Where are the electrons of Th⁵⁶⁺?

Th⁵⁶⁺ (selenium-like thorium) has 34 electrons and a fixed nucleus, with H = Σᵢ(−½∇ᵢ² − 90/rᵢ) + W (continuum, nonrelativistic, atomic units), where W sums 1/rᵢⱼ over 561 pairs. Let n count the electrons within R of the nucleus. Bound ⟨n⟩ in an exact ground state, of energy E, for R = 0.022, 0.078, 0.25 and 0.43 bohr.

Bounds are rounded outwards (lower ones down, upper ones up). The gap and percentages come from the printed numbers.

The Hartree–Fock determinant [Ar] 3d¹⁰ 4s² 4p⁴ ³P gives E ≤ −21898. So for any number t, a lower bound L on H + tn gives, in the ground state, t⟨n⟩ ≥ L − E ≥ L + 21898. Smearing the 34 electrons to Gaussians of width s lowers their repulsion, and their difference from a screening charge (charges q shaped like exp(−r²/a²)) has a positive Coulomb energy. Dropping that square gives Onsager's inequality W ≥ Σᵢu(rᵢ) − D, with u(r) = maxₛ[Σq erf(r/√(a² + s²))/r − 1/(√(2π)s)] and D = ΣΣqq′/√(π(a² + a′²)). That leaves independent electrons, whose lowest levels we add up. At t = 0, (q, a) = (1.6, 0.016), (5.9, 0.045), (17.4, 0.12), (9.1, 0.27) gives D ≤ 3774.48 (the unrounded sum of self-energies near 63.8, 309, 1007, 122 and cross terms near 223, 259, 60.7, 904, 221, 605). At a few radii, with one term for each Gaussian and the smeared electron's self-energy last, adding the terms as rounded:

r | best s | u(r) | screened charge 90 − ru
0.01 | 0.012 | 83 + 141 + 162 + 38 − 33 = 391 | 86.1
0.02 | 0.014 | 65 + 133 + 161 + 38 − 28 = 369 | 82.6
0.05 | 0.023 | 31.6 + 98.9 + 152.2 + 37.5 − 17.3 = 302.9 | 74.9
0.1 | 0.038 | 16.0 + 58.0 + 128.5 + 36.0 − 10.5 = 228.0 | 67.2
0.2 | 0.069 | 8.0 + 29.5 + 83.4 + 31.4 − 5.8 = 146.5 | 60.7
0.5 | 0.20 | 3.20 + 11.79 + 34.72 + 17.56 − 1.99 = 65.28 | 57.4

Lower bounds on the filled levels of −½∇² − 90/r + u are 1s² −3674.42, 2s² −735.65, 2p⁶ −717.28, 3s² −266.51, 3p⁶ −257.70, 3d¹⁰ −241.23, 4s² −133.04, 4p⁴ −129.00, so E ≥ −18397.42 − 3774.48 ≥ −22172. That gap, 274 or 1.3% of the upper bound's size, gets divided by t, so t can't be small, while a large t distorts the atom.

The term tn is a barrier of radius R for t > 0, which bounds the count from below, and a well for t < 0, which bounds it from above. The screening is refitted each time. The table has the best t tried from a round series, and, if that gives information, a smaller and a larger one.

R | t | L | count
0.022 | 700 | −20845 | ≥ 1.5
0.022 | 1500 | −19466 | ≥ 1.6
0.022 | 3000 | −17347 | ≥ 1.5
0.022 | −700 | −23620 | ≤ 2.5
0.022 | −1500 | −25441 | ≤ 2.4
0.022 | −3000 | −29528 | ≤ 2.6
0.078 | 150 | −20721 | ≥ 7.8
0.078 | 300 | −19391 | ≥ 8.3
0.078 | 700 | −16677 | ≥ 7.4
0.078 | −150 | −23757 | ≤ 12.4
0.078 | −300 | −25505 | ≤ 12.1
0.078 | −700 | −31194 | ≤ 13.3
0.25 | 50 | −20787 | ≥ 22.2
0.25 | 100 | −19455 | ≥ 24.4
0.25 | 200 | −17263 | ≥ 23.1
0.25 | −70 | −24224 | ≤ 33.3
0.25 | −150 | −26813 | ≤ 32.8
0.25 | −300 | −31787 | ≤ 33.0
0.43 | 70 | −19953 | ≥ 27.7
0.43 | 150 | −17654 | ≥ 28.2
0.43 | 300 | −14775 | ≥ 23.7
0.43 | −1000 | −56077 | ≤ 34.2 (no information)

For the barrier of height 300 and radius 0.078, (q, a) = (1.6, 0.016), (4.7, 0.045), (18.2, 0.13), (9.4, 0.28) gives D ≤ 3393.86 and, per electron, the lower bounds 1s² −3407.18, 2s² −583.57, 2p⁶ −526.57, 3s² −239.80, 3p⁶ −230.40, 3d¹⁰ −226.03, 4s² −124.64, 4p⁴ −120.99, so H + tn ≥ −15996.46 − 3393.86 ≥ −19391. Hence ⟨n⟩ ≥ (−19391 + 21898)/300 ≥ 8.3.

For the well of depth 300 and radius 0.078, (q, a) = (1.7, 0.016), (7, 0.047), (15.1, 0.1), (10.2, 0.24) gives D ≤ 4285.66 and, per electron, the lower bounds 1s² −3934.98, 2p⁶ −939.47, 2s² −925.41, 3s² −283.64, 3d¹⁰ −283.41, 3p⁶ −273.83, 4s² −138.26, 4d⁴ −134.99, so H + tn ≥ −21218.44 − 4285.66 ≥ −25505. Hence ⟨n⟩ ≤ (−25505 + 21898)/(−300) ≤ 12.1.

Taking the best rows, and that the count lies between 0 and 34:

R | subshells with ⟨r⟩ < R | determinant's count | certified count | enclosed charge 90 − ⟨n⟩
0.022 | 1s | 2.0 | 1.6 to 2.4 | 87.6 to 88.4
0.078 | 1s 2s 2p | 10.0 | 8.3 to 12.1 | 77.9 to 81.7
0.25 | 1s 2s 2p 3s 3p 3d | 28.0 | 24.4 to 32.8 | 57.2 to 65.6
0.43 | 1s 2s 2p 3s 3p 3d 4s 4p | 33.0 | 28.2 to 34.0 | 56.0 to 61.8

The intervals span 40%, 38%, 30% and 18% of the determinant's counts. On average at most 5.8 electrons lie beyond 0.43 bohr.